Rydberg blockade on an 18-site patch of the square lattice, at detuning Δ = 0.5

18 atoms sit on a square grid of spacing 1 (dots are empty):
  .  1  2  3  4  .
  5  6  7  8  9  .
  . 10 11 12 13 14
  . 15 16 17 18  .
A radius of 1.2 blockades 26 pairs. No such pair may be doubly excited. In units of half the Rabi frequency, H = −Σ σˣᵢ − Δk on the allowed configurations, where k counts excited atoms and Δ = 0.5. Bound the lowest energy E₀.

Bounds, including those on Hψ/ψ, ⟨k⟩ and the cliques' levels, are rounded outwards (lower ones down, upper ones up). Widths come from the printed bounds.

Keeping the blockade only inside the cliques {1,2}, {3,4}, {5,6}, {7,8}, {9}, {10}, {11,12}, {13,14}, {15,16}, {17,18} enlarges the space, which can only lower the energy. Each clique is then a superatom whose drive grows as √size, with lowest level −(0.5 + √(0.25 + 4×2))/2 > −1.687 and −(0.5 + √(0.25 + 4×1))/2 > −1.281, so E₀ ≥ −8×1.687 − 2×1.281 = −16.058.

Off-diagonal elements are ≤ 0, so E₀ ≥ min Hψ/ψ for any ψ > 0 (Barta). The N(k) configurations with k excitations leave at most F(k) atoms free to be excited. Take ψ = 0.9ᵏ. Then Hψ/ψ (last column) is lowest for an excited set that leaves the most free:
k | N | such a set | its free atoms | F | −k/0.9 − 0.5k − 0.9F ≥
0 | 1 | {} | {1…18} | 18 | −16.2
1 | 18 | {5} | {1,2,3,4,7…18} | 16 | −16.02
2 | 127 | {1,5} | {3,4,7…18} | 14 | −15.83
3 | 458 | {1,5,14} | {3,4,7…12,15,16,17,18} | 12 | −15.64
4 | 928 | {1,5,14,18} | {3,4,7…12,15,16} | 10 | −15.45
5 | 1102 | {1,3,5,9,14} | {7,10,11,12,15,16,17,18} | 8 | −15.26
6 | 779 | {1,3,5,7,9,14} | {10,12,15,16,17,18} | 6 | −15.07
7 | 324 | {1,3,5,7,9,10,14} | {12,16,17,18} | 4 | −14.88
8 | 79 | {1,3,5,7,9,12,14,18} | {10,15,16} | 3 | −15.59
9 | 12 | {1,3,5,7,9,10,12,14,16} | {18} | 1 | −15.4
10 | 1 | {1,3,5,7,9,10,12,14,16,18} | {} | 0 | −16.12
So this ψ gives E₀ ≥ −16.20. From above, ψ = 0.9ᵏ weights the rows by N×0.81ᵏ ≈ 1, 14.6, 83.3, 243, 399, 384, 220, 74.1, 14.6, 1.80, 0.122. The unrounded weights give ⟨k⟩ ≥ 4.457, so E₀ ≤ −(0.5 + 2/0.9)⟨k⟩ ≤ −12.13.

Now let ψ be any function of k. Barta gives E₀ ≥ −15.25 if every ratio r(k) = ψ(k+1)/ψ(k) has F(k)r(k) ≤ 15.25 − 0.5k − k/r(k−1). Rounding each down:
  r(0) = 15.25/18 → 0.847
  r(1) = (15.25 − 0.5 − 1/0.847)/16 → 0.848
  r(2) = (15.25 − 1 − 2/0.848)/14 → 0.849
  r(3) = (15.25 − 1.5 − 3/0.849)/12 → 0.851
  r(4) = (15.25 − 2 − 4/0.851)/10 → 0.854
  r(5) = (15.25 − 2.5 − 5/0.854)/8 → 0.861
  r(6) = (15.25 − 3 − 6/0.861)/6 → 0.88
  r(7) = (15.25 − 3.5 − 7/0.88)/4 → 0.948
  r(8) = (15.25 − 4 − 8/0.948)/3 → 0.937
  r(9) = (15.25 − 4.5 − 9/0.937)/1 → 1.144
and finally 15.25 − 5 − 10/1.144 ≈ 1.5 ≥ 0. This is a tridiagonal eigenproblem with squared off-diagonals (k+1)F(k) = 18, 32, 42, 48, 50, 48, 42, 32, 27, 10. Rayleigh's upper bound replaces F(k) by its mean (k+1)N(k+1)/N(k), giving 18, 2²×127/18 ≈ 28.2, 3²×458/127 ≈ 32.5, 4²×928/458 ≈ 32.4, 5²×1102/928 ≈ 29.7, 6²×779/1102 ≈ 25.4, 7²×324/779 ≈ 20.4, 8²×79/324 ≈ 15.6, 9²×12/79 ≈ 12.3, 10²×1/12 ≈ 8.33.

Or each excited atom brings its own factor:
atoms | neighbours | factor | true occupation ≈
5, 14 | 5: {6} | 0.97 | 0.61
1, 18 | 1: {2,6} | 0.97 | 0.59
4, 15 | 4: {3,9} | 0.71 | 0.06
2, 17 | 2: {1,3,7} | 0.71 | 0.01
3, 16 | 3: {2,4,8} | 0.97 | 0.51
9, 10 | 9: {4,8,13} | 0.97 | 0.52
6, 13 | 6: {1,5,7,10} | 0.71 | 0.003
7, 12 | 7: {2,6,8,11} | 0.97 | 0.57
8, 11 | 8: {3,7,9,12} | 0.71 | 0.01
Of the 3829 configurations, none is worse than the first of these three:
  none excited, all free: −10×0.97 − 8×0.71 ≥ −15.380
  {1,3,5,7,9,10,12,14,16,18} excited, none free: −5 − 10/0.97 ≥ −15.310
  {2,4,6,8,11,13,15,17} excited, none free: −4 − 8/0.71 ≥ −15.268
So E₀ ≥ −15.380, against −16.20 with one factor.

Barta's and Rayleigh's bounds, each optimized separately, with parameters counted after symmetry and widths relative to the 8.0583 that driving provably gains below −5:
  ψ(k), from the two tridiagonal eigenvalues (10 parameters): [−15.2419, −12.2043], 38%
  a factor per excited atom (9 parameters): [−15.3297, −13.0380], 28%
  × a function of k (18 parameters, 0.1 s): [−14.4019, −13.0412], 17%
  × a factor per free atom (26 parameters, 0.6 s): [−13.3216, −13.0564], 3.3%
  × pair factors at distance 2 in the blockade graph (45 parameters, 2 s): [−13.2174, −13.0567], 2.0%
  eigenvector (all 3829 configurations): [−13.0584, −13.0583]

Eigenvectors also give E₀ ≥ −11.7234 at Δ = 0.25 and −14.5877 at 0.75. By concavity in Δ, the ground state's ⟨k⟩ lies between 4(13.0583 − 11.7234) = 5.3396 and 4(14.5877 − 13.0583) = 6.1176.